Two coupled potential curves

(a) A particle on the line with two internal states has H = −d²/dx² + [[V₁, C], [C, V₂]] (ħ²/2m = 1), with V₁ = 4x² + 2x, V₂ = x² − 4x + 4 and C = 1. Enclose its lowest energy E₀.
(b) As in (a), with C = 2.
(c) As in (a), with C = 3.

Bounds are rounded outwards (lower ones down, upper ones up). Gaps and percentages come from the rounded numbers as printed.

(a) Each channel obeys −d²/dx² ≥ W′ − W² with a W of its own. So with Uᵢ = Vᵢ + Wᵢ′ − Wᵢ², H ≥ E if U₁ > E and (U₁ − E)(U₂ − E) ≥ C² everywhere.

The uncoupled oscillators' W₁ = 2x + 1/2 and W₂ = x − 2 give the constants 7/4 and 1, so E₀ ≥ 11/8 − √((3/8)² + 1) = 11/8 − √73/8 > 0.306.

Take W₁ = 5x/3 + 1/4 and W₂ = 5x/6 − 5/3, and E = 2/3. Then
  U₁ − E = 11x²/9 + 7x/6 + 15/16 = (11/9)(x + 21/44)² + 29/44
  U₂ − E = 11x²/36 − 11x/9 + 25/18
  (U₁ − E)(U₂ − E) − C² = 121x⁴/324 − 737x³/648 + 2893x²/5184 + 205x/432 + 29/96 = (121/324)(x² − 67x/44 − 1/2)² + (85/1296)(x − 61/85)² + 38543/220320
so E₀ ≥ 2/3 > 0.666.

Upper bound. Put exp(−a(x − bᵢ)²/2) in channel i, with overlap exp(−a(b₁ − b₂)²/4). For a = 1, b₁ = 1/2 and b₂ = 2, the channels' energies are 1/2 + 2 + 2 = 9/2 and 1/2 + 1/2 = 1, and their coupling is e^(−9/16). So E₀ ≤ 11/4 − √((7/4)² + e^(−9/8)) < 0.910.

So 0.666 ≤ E₀ ≤ 0.910, a gap of 18% of the height above the lower adiabatic curve's minimum (1.32). Numerically (uncertified) E₀ ≈ 0.8847. On the same scale the lower bounds 0.306 and 0.666 miss it by 44% and 17%, and the upper by 1.9%.

(b) The uncoupled oscillators' W₁ = 2x + 1/2 and W₂ = x − 2 give the constants 7/4 and 1, so E₀ ≥ 11/8 − √((3/8)² + 4) = 11/8 − √265/8 > −0.66.

Take W₁ = 7x/4 + 1/4 and W₂ = 3x/4 − 5/4, and E = 1/8. Then
  U₁ − E = 15x²/16 + 9x/8 + 25/16 = (15/16)(x + 3/5)² + 49/40
  U₂ − E = 7x²/16 − 17x/8 + 49/16
  (U₁ − E)(U₂ − E) − C² = 105x⁴/256 − 3x³/2 + 149x²/128 + x/8 + 201/256 = (x − 2)²[(9/128)(x + 1)² + 87x²/256] + (1/64)(x − 5)² + 29/256
so E₀ ≥ 1/8 > 0.12.

For a = 1, b₁ = 1/4 and b₂ = 3/2, the channels' energies are 1/2 + 2 + 3/4 = 13/4 and 1/2 + 1/2 + 1/4 = 5/4, and their coupling is 2e^(−25/64). So E₀ ≤ 9/4 − √(1² + 4e^(−25/32)) < 0.57.

So 0.12 ≤ E₀ ≤ 0.57, a gap of 32% of the height above the lower adiabatic curve's minimum (1.40). Numerically (uncertified) E₀ ≈ 0.466. On the same scale the lower bounds −0.66 and 0.12 miss it by 80% and 25%, and the upper by 7.4%.

(c) The uncoupled oscillators' W₁ = 2x + 1/2 and W₂ = x − 2 give the constants 7/4 and 1, so E₀ ≥ 11/8 − √((3/8)² + 9) = 11/8 − 3√65/8 > −1.65.

Take W₁ = W₂ = x/2, and E = −3/2. Then
  U₁ − E = 15x²/4 + 2x + 2 = (1/2)(x + 2)² + 13x²/4
  U₂ − E = 3x²/4 − 4x + 6
  (U₁ − E)(U₂ − E) − C² = 45x⁴/16 − 27x³/2 + 16x² + 4x + 3 = (45/16)(x² − 12x/5 − 3/10)² + (119/80)(x − 2/119)² + 20917/7616
so E₀ ≥ −3/2 = −1.5.

Take W₁ = 3x/2 and W₂ = x/2 − 1/2, and E = −11/20. Then
  U₁ − E = 7x²/4 + 2x + 41/20 = (7/4)(x + 4/7)² + 207/140
  U₂ − E = 3x²/4 − 7x/2 + 24/5
  (U₁ − E)(U₂ − E) − C² = 21x⁴/16 − 37x³/8 + 47x²/16 + 97x/40 + 21/25 = (21/16)(x² − 37x/21 − 1/2)² + (9/1456)(x + 91/10)² + 185x²/1092
so E₀ ≥ −11/20 = −0.55.

For a = 1, b₁ = 0 and b₂ = 1, the channels' energies are 1/2 + 2 = 5/2 and 1/2 + 1/2 + 1 = 2, and their coupling is 3e^(−1/4). So E₀ ≤ 9/4 − √((1/4)² + 9e^(−1/2)) < −0.09.

So −0.55 ≤ E₀ ≤ −0.09, a gap of 33% of the height above the lower adiabatic curve's minimum (1.40). Numerically (uncertified) E₀ ≈ −0.243. On the same scale the lower bounds −1.65, −1.50 and −0.55 miss it by 101%, 90% and 22%, and the upper by 11%.